Choosing N-representability conditions beyond P, Q and G: 4 electrons in 5 orbitals of [H···H···SiH₃]⁺ with H1 1.01 Å from H2 and 1.69 Å from Si

The reacting complex [H···H···SiH₃]⁺, with H1 1.01 Å from H2 and 1.69 Å from Si, in a straight line. Bond lengths in Å: Si–H4 1.46. We keep 4 electrons in 5 localized RHF/6-31G orbitals, and freeze the other 14. Filled in the mean field: 1 = σ(H2–H1–Si), 2 = σ(Si–H4). Empty: 3 = σ*(H1–H2), 4 = p(Si), 5 = σ*(Si–H4).

H = Σ h_pq E_pq + ½ Σ (pq|rs)(E_pq E_rs − δ_qr E_ps), where E_pq = a_p†a_q + b_p†b_q, and a and b annihilate up and down electrons. Our bounds are for this finite model, defined by these rounded integrals, with h_pq = h_qp, (pq|rs) = (qp|rs) = (rs|pq) and all others zero. Repulsion integrals under 8 were replaced by their mean field. All energies are in millihartree.
h11 = −1902, h22 = −1816, h33 = −1278, h44 = −1301, h55 = −1189, h12 = −42, h13 = −127, h14 = −17, h15 = −18, h23 = 4, h24 = 58, h25 = 10, h34 = 150, h35 = −15, h45 = 91
(11|11) = 567, (11|22) = 224, (11|33) = 554, (11|44) = 334, (11|55) = 235, (22|22) = 563, (22|33) = 190, (22|44) = 329, (22|55) = 505, (33|33) = 645, (33|44) = 287, (33|55) = 199, (44|44) = 383, (44|55) = 324, (55|55) = 494
(13|13) = 153, (14|14) = 56, (24|24) = 26, (25|25) = 129, (34|34) = 21, (45|45) = 23
(11|13) = 58, (11|14) = 90, (11|15) = −19, (11|23) = 14, (11|24) = −29, (11|25) = 35, (11|34) = 31, (11|35) = −16, (11|45) = −31, (22|13) = 35, (22|14) = −37, (22|15) = 23, (22|23) = −22, (22|25) = −80, (33|13) = −38, (33|14) = 104, (33|15) = −19, (33|23) = 20, (33|24) = −24, (33|25) = 26, (33|35) = −14, (33|45) = −25, (44|12) = 8, (44|13) = 65, (44|14) = −17, (44|25) = 45, (44|34) = 18, (55|13) = 38, (55|14) = −34, (55|15) = 19, (55|23) = −18, (55|25) = −88
(12|13) = 10, (12|25) = 10, (13|25) = 10, (13|34) = 49, (13|35) = −8, (13|45) = −10, (14|15) = −11, (14|25) = −8, (14|34) = 14, (24|45) = 21, (25|35) = −8, (25|45) = −8

How cheaply can we bound the energy E of the lowest singlet to within 0.05? The variational 2-RDM (two-electron reduced density matrix) lower bound, or bootstrap, is a semidefinite program. Its unknowns are the one- and two-body moments (expectation values), and it minimizes ⟨H⟩ under conditions that the true state meets. The moments that it finds, the minimizer, need not be those of any state. They can be taken real, and averaged over spin rotations. We start with the sum rules ⟨N⟩ = 4, ⟨E_pq N⟩ = 4⟨E_pq⟩ and ⟨S²⟩ = 0, and with ⟨O†O⟩ ≥ 0 for every O that removes two electrons (the P condition), adds two (Q) or moves one (G). At each step we try further conditions, going on to larger ones, up to a limit, if none gains much. We shortlist them by their results, and from that list keep the cheapest that meets the target, or else the cheapest that gains at least two thirds as much as the best.

For orbital 1, say, α1 = a1†a1, β1 = b1†b1, α1′ = 1 − α1, n1 = E11, m1 = 2 − n1, and z1 projects on zero occupation. A configuration lists the number of electrons in each orbital. The upper bound comes from a trial state, here the lowest singlet eigenvector, at −5448.065. Its main configurations, with their weights rounded down, are 22000 96.5%, 02200 1.8%, 20002 1.0%, 02020 0.17%, 02110 0.13%, 12100 0.11%. Numbers are computed in floating point unless they are called proved. Proved bounds are rounded outwards. Unproved energies and gains can be off by 1 in their last digit, as we round them so that they add up. Working uses the printed numbers, an expectation value given without working uses the unrounded moments, and a 0 may be a small number rounded.

Step 1. P, Q and G give −5448.958, which leaves a gap of 0.893. We show a few of the moments, rounded, in units of 10⁻⁵. We mostly pick ones that differ a lot from the trial state's, or that a test below depends on.
moment | meaning | trial state | minimizer
m1m2 | holes in σ(H2–H1–Si) times holes in σ(Si–H4) | 145 | 2593
m1n5 | holes in σ(H2–H1–Si) times electrons in σ*(Si–H4) | 176 | 2230
m2n3 | holes in σ(Si–H4) times electrons in σ*(H1–H2) | 143 | 2139
n3n4 | electrons in σ*(H1–H2) times electrons in p(Si) | 149 | 473
E41² | a pair from σ(H2–H1–Si) to p(Si) | −8389 | −9036
E42² | a pair from σ(Si–H4) to p(Si) | −4336 | −6226
E41n3 | an electron from σ(H2–H1–Si) to p(Si), times electrons in σ*(H1–H2) | −135 | −221
Against the trial state, the minimizer changes the terms of H that move no electrons by +1.82. Among the others, it saves most on moving a pair from σ(Si–H4) to p(Si) (−0.49), then a pair from σ(H2–H1–Si) to p(Si) (−0.36), then an electron from σ(H2–H1–Si) to p(Si) (−0.35).
With K = n3 + n4 + n5 electrons excited, ⟨K(K − 1)⟩/⟨K⟩ would be 1 for double excitations alone. It is 1.01 in the trial state and 1.67 in the minimizer, whose excitations come in larger bunches.

To find the numbered tests, we scan thousands of simple inequalities at the minimizer, and pick a few that it breaks, favouring short ones with a large estimated gain.

Erdahl's T2 condition is ⟨O†O + OO†⟩ ≥ 0 for any sum O of products of a creator followed by two annihilators. The three-body terms cancel.
(1) This tests the amplitude for moving a pair from σ(H2–H1–Si) to p(Si) with the T2 operators u = b4†a1a3, v = b1†a1a3 and w = b1†a3a4, writing (u,v) for ⟨u†v + vu†⟩.
(u,u) = ⟨α1α3β4′ + α1′α3′β4⟩ = ⟨α3 − α1′α3 + α1′β4 − α3β4⟩ = 2031 − 2013 + 366 − 154 = 230
(v,v) = ⟨α1β1′α3 + α1′β1α3′⟩ = ⟨α1′ − α1′β1′ − α1′α3 + β1′α3⟩ = 2322 − 2214 − 2013 + 1954 = 49
(w,w) = ⟨β1′α3α4 + β1α3′α4′⟩ = ⟨1 − β1′ − α3 − α4 + β1′α3 + β1′α4 + α3α4⟩ = 100000 − 2322 − 2031 − 429 + 1954 + 366 + 83 = 97621
(u,v) = ⟨b4†b1α1′ − b4†b1α3⟩ = −83 − (−90) = 7
(u,w) = ⟨a4†b4†b1a1⟩ = −4518
(v,w) = ⟨a4†a1 − a4†a1β1′ − a4†a1α3⟩ = 896 − (−83) − (−21) = 1000
For O = 18u − 16v + w, (O,O) = 324(230) + 256(49) + 97621 − 576(7) + 36(−4518) − 32(1000) = −13995, which is impossible. The trial state gives 7374. Mixing in 13995/21369 ≈ 65% of the trial state would repair it, so alone it can close at most that much of the gap.

T1 is like T2, but for products of three annihilators. Braces limit O to some orbitals. Three sets in braces give the orbitals for each of O's three factors. Doublet or quartet limits O to that spin. We can ask that a few orbitals have a positive reduced density matrix, with only the electron numbers and spins that the other orbitals can complete. Its higher moments are new unknowns, shared with any other condition on those orbitals.
A condition's cost is its number of Lagrange multipliers: one for an equation or inequality, and r(r + 1)/2 for each spin block with r rows, which makes 1000 for P, Q and G. Its least eigenvalue is that of its matrix at the current minimizer, in the moments' units, with a row for each distinct product of operators. Its gain is the rise in the bound when we add it and solve again. A density matrix has a row for each allowed state. Higher moments are chosen to make the least eigenvalue as large as possible, even where kept conditions share them.
To search for good orbitals for a type of condition, we estimate the gains of many choices, solve with up to three of the most promising, and list the best. Other candidates may just take the orbitals of a numbered test. In all we solve with 17 conditions, and list 7.
condition | cost | least eigenvalue | gain
(1) alone | 1 | – | 0.019
T1 on {1,3,4} | 37 | −75 | 0.117
quartet T2 on {1,3,4} | 45 | −34 | 0.042
T2 on {1,3}†{5}{1,2} | 46 | −62 | 0.036
(1) for every choice of orbitals | 60 | – | 0.019
density matrix of {1,2,5} | 91 | −58 | 0.195
T1 on {1,3}{3,4}{1,2,4} | 130 | −121 | 0.206
We keep the density matrix of {1,2,5}, and the gap falls to 0.698.

Step 2. The unit is now 10⁻⁴.
moment | meaning | trial state | minimizer
m1m2 | holes in σ(H2–H1–Si) times holes in σ(Si–H4) | 14 | 73
m2n4 | holes in σ(Si–H4) times electrons in p(Si) | 25 | 69
n3n4 | electrons in σ*(H1–H2) times electrons in p(Si) | 15 | 49
E42² | a pair from σ(Si–H4) to p(Si) | −434 | −607
E41m1 | an electron from σ(H2–H1–Si) to p(Si), times holes in σ(H2–H1–Si) | −22 | −16

(2) This tests the amplitude for moving a pair from σ*(H1–H2) to p(Si) with the T2 operators u = b1†a1a3, v = b4†a1a3 and w = b3†a1a4.
(u,u) = ⟨α1β1′α3 + α1′β1α3′⟩ = ⟨α1′ − α1′β1′ − α1′α3 + β1′α3⟩ = 230 − 220 − 201 + 195 = 4
(v,v) = ⟨α1α3β4′ + α1′α3′β4⟩ = ⟨α3 − α1′α3 + α1′β4 − α3β4⟩ = 203 − 201 + 36 − 16 = 22
(w,w) = ⟨α1β3′α4 + α1′β3α4′⟩ = ⟨α4 + α1′β3 − α1′α4 − β3α4⟩ = 41 + 195 − 37 − 16 = 183
(u,v) = ⟨b4†b1α1′ − b4†b1α3⟩ = −8 − (−9) = 1
(u,w) = ⟨−a3†b3†b1a4⟩ = 15
(v,w) = ⟨−a4†b4†b3a3⟩ = −60
For O = 5u − 5v − 2w, (O,O) = 25(4) + 25(22) + 4(183) − 50(1) − 20(15) + 20(−60) = −168, which is impossible. The trial state gives 63.

We solve with 16 conditions, and list 8.
condition | cost | least eigenvalue | gain
density matrix of {1,3} | 15 | 0.12 | 0.000
quartet T2 on {3,4,5} | 45 | −8.3 | 0.068
quartet T2 on {1,4,5} | 45 | −3.8 | 0.013
density matrix of {1,3,4} | 91 | −0.92 | 0.206
T2 on {1,3,4}†{1}{3,4} | 99 | −2.9 | 0.045
T2 on {1,4}†{3}{1,3,4,5} | 126 | −4.2 | 0.068
T1 on {1,3}{3,4}{1,2,4} | 130 | −9.1 | 0.177
T1 on {1,4}{1,2,3}{1,2,4} | 146 | −8.4 | 0.154
We keep the density matrix of {1,3,4}, and the gap falls to 0.492.

Step 3.
moment | meaning | trial state | minimizer
m1m2 | holes in σ(H2–H1–Si) times holes in σ(Si–H4) | 14 | 46
m2n4 | holes in σ(Si–H4) times electrons in p(Si) | 25 | 52
m2n5 | holes in σ(Si–H4) times electrons in σ*(Si–H4) | 435 | 450
E41E51 | electrons from σ(H2–H1–Si) to p(Si) and from σ(H2–H1–Si) to σ*(Si–H4) | 176 | 274
E43E53 | electrons from σ*(H1–H2) to p(Si) and from σ*(H1–H2) to σ*(Si–H4) | −24 | −38

(3) This tests the amplitude for moving a pair from σ*(H1–H2) to p(Si) with the T2 operators u = b3†a2a5, v = b3†a2a4, w = b3†a2a3 and x = b4†a2a3.
(u,u) = ⟨α2β3′α5 + α2′β3α5′⟩ = ⟨α5 + α2′β3 − α2′α5 − β3α5⟩ = 3
(v,v) = ⟨α2β3′α4 + α2′β3α4′⟩ = ⟨α4 + α2′β3 − α2′α4 − β3α4⟩ = 20
(w,w) = ⟨α2α3β3′ + α2′α3′β3⟩ = ⟨α3 − α2′α3 + α2′β3 − α3β3⟩ = 15
(x,x) = ⟨α2α3β4′ + α2′α3′β4⟩ = ⟨α3 − α2′α3 + α2′β4 − α3β4⟩ = 199
(u,v) = ⟨a5†a4 − a5†a4α2′ − a5†a4β3⟩ = −3
(u,w) = ⟨a5†a3 − a5†a3α2′ − a5†a3β3⟩ = 6
(u,x) = ⟨−a5†b4†b3a3⟩ = 19
(v,w) = ⟨a4†a3 − a4†a3α2′ − a4†a3β3⟩ = −13
(v,x) = ⟨−a4†b4†b3a3⟩ = −60
(w,x) = ⟨b4†b3α2′ − b4†b3α3⟩ = 32
For O = 4u − 3v − 2w − x, (O,O) = 16(3) + 9(20) + 4(15) + 199 − 24(−3) − 16(6) − 8(19) + 12(−13) + 6(−60) + 4(32) = −77, which is impossible. The trial state gives 48.

We solve with 15 conditions, and list 7.
condition | cost | least eigenvalue | gain
T1 on {2,4,5} | 37 | −4.0 | 0.069
quartet T2 on {3,4,5} | 45 | −5.5 | 0.045
density matrix of {2,4,5} | 91 | −0.44 | 0.113
T2 on {2,3,4}†{2}{1,5} | 99 | −1.6 | 0.007
T2 on {3,4}†{2}{3,4,5} | 99 | −3.1 | 0.022
T1 on {1,2}{2,4}{3,5} | 126 | −3.1 | 0.018
T1 on {1,3}{3,4}{1,2,4} | 130 | −3.4 | 0.024
The last addition has cut the gain of T1 on {1,3}{3,4}{1,2,4} from 0.177 to 0.024. We keep the density matrix of {2,4,5}, and the gap falls to 0.379.

Step 4.
moment | meaning | trial state | minimizer
m1m2 | holes in σ(H2–H1–Si) times holes in σ(Si–H4) | 14 | 40
m2n4 | holes in σ(Si–H4) times electrons in p(Si) | 25 | 43
E31² | a pair from σ(H2–H1–Si) to σ*(H1–H2) | −2676 | −2688
E54n3 | an electron from p(Si) to σ*(Si–H4), times electrons in σ*(H1–H2) | −4 | −11
E43E53 | electrons from σ*(H1–H2) to p(Si) and from σ*(H1–H2) to σ*(Si–H4) | −24 | −35
Against the trial state, the minimizer changes the terms of H that move no electrons by +1.02. Among the others, it saves most on moving a pair from σ(H2–H1–Si) to σ*(H1–H2) (−0.17), then two electrons from σ(H2–H1–Si) to p(Si) and σ*(Si–H4) (−0.16), then a pair from σ(Si–H4) to σ*(Si–H4) (−0.16).

(4) This tests the amplitude for moving a pair from σ*(H1–H2) to p(Si) with the T2 operators u = b3†a2a5, v = b3†a2a4, w = b1†a1a2 and x = b4†a2a3.
(u,u) = ⟨α2β3′α5 + α2′β3α5′⟩ = ⟨α5 + α2′β3 − α2′α5 − β3α5⟩ = 3
(v,v) = ⟨α2β3′α4 + α2′β3α4′⟩ = ⟨α4 + α2′β3 − α2′α4 − β3α4⟩ = 23
(w,w) = ⟨α1β1′α2 + α1′β1α2′⟩ = ⟨β1′ − α1′β1′ + α1′α2′ − β1′α2′⟩ = 9
(x,x) = ⟨α2α3β4′ + α2′α3′β4⟩ = ⟨α3 − α2′α3 + α2′β4 − α3β4⟩ = 195
(u,v) = ⟨a5†a4 − a5†a4α2′ − a5†a4β3⟩ = −2
(u,w) = ⟨a5†b1†b3a1⟩ = 2
(u,x) = ⟨−a5†b4†b3a3⟩ = 17
(v,w) = ⟨a4†b1†b3a1⟩ = −3
(v,x) = ⟨−a4†b4†b3a3⟩ = −59
(w,x) = ⟨a1†b4†b1a3⟩ = −3
For O = 10u − 7v − 5w − 3x, (O,O) = 100(3) + 49(23) + 25(9) + 9(195) − 140(−2) − 100(2) − 60(17) + 70(−3) + 42(−59) + 30(−3) = −311, which is impossible. The trial state gives 207.

We solve with 17 conditions, and list 7.
condition | cost | least eigenvalue | gain
(4) with any coefficients | 10 | −1.8 | 0.010
T1 on {1,2,3} | 37 | 2.5 | 0.000
T1 on {2,4,5} | 37 | 0.16 | 0.000
quartet T2 on {1,3,4}†{1,5}{2,5} | 45 | −2.4 | 0.025
quartet T2 on {3,4,5} | 45 | −2.9 | 0.022
density matrix of {3,4,5} | 91 | −0.52 | 0.060
T1 on {3,4}{1,3,4}{1,3,5} | 146 | −3.0 | 0.106
We keep T1 on {3,4}{1,3,4}{1,3,5}, and the gap falls to 0.273.

Step 5.
moment | meaning | trial state | minimizer
z2 | σ(Si–H4) empty | 114 | 117
m1m2 | holes in σ(H2–H1–Si) times holes in σ(Si–H4) | 14 | 37
m1n5 | holes in σ(H2–H1–Si) times electrons in σ*(Si–H4) | 18 | 34
E52² | a pair from σ(Si–H4) to σ*(Si–H4) | −2059 | −2070
E32m2 | an electron from σ(Si–H4) to σ*(H1–H2), times holes in σ(Si–H4) | 0 | −5

(5) This tests the amplitude for moving an electron from σ(Si–H4) to σ*(H1–H2) with the T2 operators u = b2†a2a5, v = b3†a2a5, w = b2†a2a3 and x = b3†a2a3.
(u,u) = ⟨α2β2′α5 + α2′β2α5′⟩ = ⟨α2′ − α2′β2′ − α2′α5 + β2′α5⟩ = 2
(v,v) = ⟨α2β3′α5 + α2′β3α5′⟩ = ⟨α5 + α2′β3 − α2′α5 − β3α5⟩ = 3
(w,w) = ⟨α2β2′α3 + α2′β2α3′⟩ = ⟨α2′ − α2′β2′ − α2′α3 + β2′α3⟩ = 3
(x,x) = ⟨α2α3β3′ + α2′α3′β3⟩ = ⟨α3 − α2′α3 + α2′β3 − α3β3⟩ = 14
(u,v) = ⟨b3†b2α2′ − b3†b2α5⟩ = −3
(u,w) = ⟨−a5†a3α2′ + a5†a3β2′⟩ = 1
(u,x) = ⟨−a5†b3†b2a3⟩ = 0
(v,w) = ⟨−a3†b3†b2a5⟩ = 1
(v,x) = ⟨a5†a3 − a5†a3α2′ − a5†a3β3⟩ = 3
(w,x) = ⟨b3†b2α2′ − b3†b2α3⟩ = 0
For O = 4u + 4v − w − x, (O,O) = 16(2) + 16(3) + 3 + 14 + 32(−3) − 8(1) − 8(0) − 8(1) − 8(3) + 2(0) = −39, which is impossible. The trial state gives 23.2.

T2′ extends T2 by letting each of its two squares add its own single annihilators, on any of the same orbitals, to O.
We solve with 31 conditions, and list 12. From a long list like this one we also drop some at random, but never the best of all.
condition | cost | least eigenvalue | gain
(5) with any coefficients | 10 | −1.2 | 0.006
T1 on {1,2,3} | 37 | 2.5 | 0.000
T2′ on {1,2} | 81 | 2.9 | 0.000
density matrix of {3,4,5} | 91 | −0.33 | 0.042
T2 on {2,3,5}†{2}{3,5} | 99 | −1.3 | 0.007
quartet T2 on {1,2,3,4,5}†{1,5}{2,5} | 120 | −2.6 | 0.056
T1 on {5}{1,2,3,4}{2,3,4,5} | 211 | −3.7 | 0.047
T2′ on {1,2,3,5}†{5}{2,3} | 336 | −1.1 | 0.008
density matrix of {1,3,4,5} | 475 | −0.30 | 0.178
T2 on {1,2,3,4}†{1,3}{2,5} | 664 | −3.2 | 0.035
quartet T2 on {1,3,4,5}†{1,3,4,5}{2,3,4,5} | 820 | −5.1 | 0.178
all of T1 | 875 | −6.8 | 0.192
We keep the density matrix of {1,3,4,5}, and the gap falls to 0.095.

Step 6. The unit is now 10⁻⁵.
moment | meaning | trial state | minimizer
z2 | σ(Si–H4) empty | 1139 | 1150
m1m2 | holes in σ(H2–H1–Si) times holes in σ(Si–H4) | 145 | 200
m2n3 | holes in σ(Si–H4) times electrons in σ*(H1–H2) | 143 | 195
E31² | a pair from σ(H2–H1–Si) to σ*(H1–H2) | −26765 | −26803
E32m2 | an electron from σ(Si–H4) to σ*(H1–H2), times holes in σ(Si–H4) | 1 | −30

(6) This tests the amplitude for moving an electron from σ(Si–H4) to σ*(H1–H2) with the T2 operators u = b2†a2a5, v = b3†a2a5, w = b5†a2a5 and x = b3†a2a3.
(u,u) = ⟨α2β2′α5 + α2′β2α5′⟩ = ⟨α2′ − α2′β2′ − α2′α5 + β2′α5⟩ = 15
(v,v) = ⟨α2β3′α5 + α2′β3α5′⟩ = ⟨α5 + α2′β3 − α2′α5 − β3α5⟩ = 20
(w,w) = ⟨α2α5β5′ + α2′α5′β5⟩ = ⟨α5 − α2′α5 + α2′β5 − α5β5⟩ = 21
(x,x) = ⟨α2α3β3′ + α2′α3′β3⟩ = ⟨α3 − α2′α3 + α2′β3 − α3β3⟩ = 141
(u,v) = ⟨b3†b2α2′ − b3†b2α5⟩ = −21
(u,w) = ⟨b5†b2α2′ − b5†b2α5⟩ = −12
(u,x) = ⟨−a5†b3†b2a3⟩ = 4
(v,w) = ⟨b5†b3α2′ − b5†b3α5⟩ = 4
(v,x) = ⟨a5†a3 − a5†a3α2′ − a5†a3β3⟩ = 27
(w,x) = ⟨−a3†b5†b3a5⟩ = −4
For O = 6u + 5v + 2w − x, (O,O) = 36(15) + 25(20) + 4(21) + 141 + 60(−21) + 24(−12) − 12(4) + 20(4) − 10(27) − 4(−4) = −505, which is impossible. The trial state gives 392.

We solve with 13 conditions, and list 7.
condition | cost | least eigenvalue | gain
(6) with any coefficients | 10 | −7.6 | 0.004
density matrix of {1,2,3} | 91 | −2.0 | 0.019
T1 on {2,3,4,5} | 220 | −11 | 0.014
T2 on {2,3,5} | 423 | −10 | 0.006
quartet T2 on {1,3,4}†{1,3,4,5}{2,3,4,5} | 465 | −25 | 0.043
T2 on {1,2,3}†{2,3}{1,4,5} | 837 | −12 | 0.011
all of T1 | 875 | −32 | 0.049
We keep all of T1, and the gap falls to 0.046.

These six additions cost 1769, and meet the target. Leaving out each addition in turn would lose 0.002, 0.000, 0.001, 0.000, 0.035 and 0.049. So T1 on {3,4}{1,3,4}{1,3,5}, the costliest that the target can spare, could now be dropped, which would save 146 and leave a gap of 0.046. For comparison, P, Q and G would leave 0.123 with all of T1 at a cost of 875, or 0.001 with all of T2′ at a cost of 10455.

For the conditions that we kept, the Lagrange multipliers write H as a constant plus terms with nonnegative expectation values (a sum-of-squares certificate, too long to print). Rounding them and the trial state, checking in exact arithmetic and rounding the result outwards proves −5448.111 ≤ E ≤ −5448.064.
Evaluating the certificate in the trial state shows where the remaining gap is, rounded so as to add up: 0.002 in P, 0.002 in Q, 0.019 in G, 0.002 in the density matrix of {1,2,5}, 0.001 in the density matrix of {1,3,4}, 0.001 in the density matrix of {2,4,5}, 0.004 in the density matrix of {1,3,4,5} and 0.015 in all of T1. The other condition has under 0.001.